The ground-state spin of spins 1 on a hexagonal bipyramid

All 8 sites have spin s = 1. H = Σ J Sᵢ·Sⱼ over 18 bonds:
J = 2 on 1–2, 1–6, 2–3, 3–4, 4–5, 5–6
J = 1 on 1–7, 1–8, 2–7, 2–8, 3–7, 3–8, 4–7, 4–8, 5–7, 5–8, 6–7, 6–8
Without diagonalizing, which total spin from 0 to 8 has the least energy E(S)? M is the total Sᶻ.

Bounds are rounded outwards (lower ones down, upper ones up). Differences and the percentage come from the printed bounds.

Lieb–Mattis fails on the loop 1–2–7–1, with its 3 antiferromagnetic bonds. A best collinear state turns 2, 4, 6 down and frustrates 1–7, 1–8, 3–7, 3–8, 5–7, 5–8, for an energy −24 + 2×6 = −12 and |M| = 2. Others tie with it at |M| = 0.

S(A) sums the spins on the sites A, and a ⊗ b → c gives the sizes of two spins and of their sum. In a coupled state Sᵢ acts as gᵢS(A) (projection theorem), with g = 1 at first. Joining A to B adds the energy K times the product S(A)·S(B), where K = Σ J gᵢgⱼ over the bonds between them:
  Align S(1,3,5) to 3: g = 1/3.
  Align S(2,4,6) to 3: g = 1/3.
  Align S(7,8) to 2: g = 1/2.
  S(1,3,5) with S(7,8), 3 ⊗ 2 → 3: product (12 − 12 − 6)/2 = −3, K = 6×1×(1/3)×(1/2) = 1, energy −3; g scales by (12 − 3)/12 = 3/4 and 1/4.
  S(1,3,5,7,8) with S(2,4,6), 3 ⊗ 3 → 0: product (0 − 12 − 12)/2 = −12, K = 6×2×(1/4)×(1/3) + 6×1×(1/8)×(1/3) = 1.25, energy −15.
So min E ≤ −3 − 15 = −18, with S = 0. A matrix-product state certifies E(0) ≤ −18.923. Any sector with a lower bound above that is out.

Split H − 6M into solvable pieces and their symmetry images, whose minima add up to a lower bound. M′ is a piece's own M:
  S₁·S₂ − M′ is least at 1 ⊗ 1 → 0: −2 − 1×0 = −2; likewise S₁·S₆, S₂·S₃, S₃·S₄, S₄·S₅ and S₅·S₆
  0.25 S(1,2,7)² − M′ is least at spin 1: 0.25×2 − 1×1 = −0.5 [12 images]
Bonds in several pieces get their full J: 1 + 2×0.5 = 2 on 1–2; 2×0.5 = 1 on 1–7 (and bonds equivalent by symmetry). The pieces' fields total 6×1 = 6 on every site. Subtract the squares' s(s+1) terms, 18. The sum is −6×2 − 12×0.5 − 18 = −36, so at M = S, E(S) ≥ −36 + 6S. That reaches −18.923 at S ≈ 2.85, and excludes S ≥ 3.

A moment bound minimizes ⟨H⟩ requiring only ⟨O†O⟩ ≥ 0 for spin polynomials O of a given degree (at degree 3, scalars and vectors on connected sites), and that S² acts as S(S+1) in the moments used. Optimality adds two facts about a sector's lowest state: ⟨[H, Sᵢ·Sⱼ×Sₖ]⟩ = 0, and ⟨[O, [H, O]]⟩ ≥ 0 for O = Σ c Sᵢ·Sⱼ. Certified bounds on E(S) (costs are for S = 0), with a dash where one wasn't run:
S | multiplets | degree 1 (5 moments, <0.1 s) ≥ | degree 2 (44, <0.1 s) ≥ | + optimality (44, <0.1 s) ≥ | + degree 3 (221, 2 s) ≥ | trial ≤
0 | 91 | −26.667 | −19.202 | −19.129 | −18.937 | −18.923
1 | 232 | −26.667 | −18.984 | −18.947 | −18.816 | −18.793
2 | 280 | −24.977 | −17.341 | – | – | –
The spins not listed are already excluded.

Degree 1 removes none; degree 2 removes S = 2; optimality removes none; degree 3 removes S = 1. E(0) is enclosed to 0.014 (0.074% of 18.923). So the ground state has S = 0. The lowest level of another spin lies between −18.816 + 18.923 = 0.107 and −18.793 + 18.937 = 0.144 higher. In H − hM, no higher spin crosses before h = 0.107.

Uncertified, symmetrized ⟨Sᵢ·Sⱼ⟩ at S = 0 in the last relaxation (trial state in brackets), for one bond of each symmetry class: −1.08 (−1.08) on 1–2, −0.50 (−0.50) on 1–7.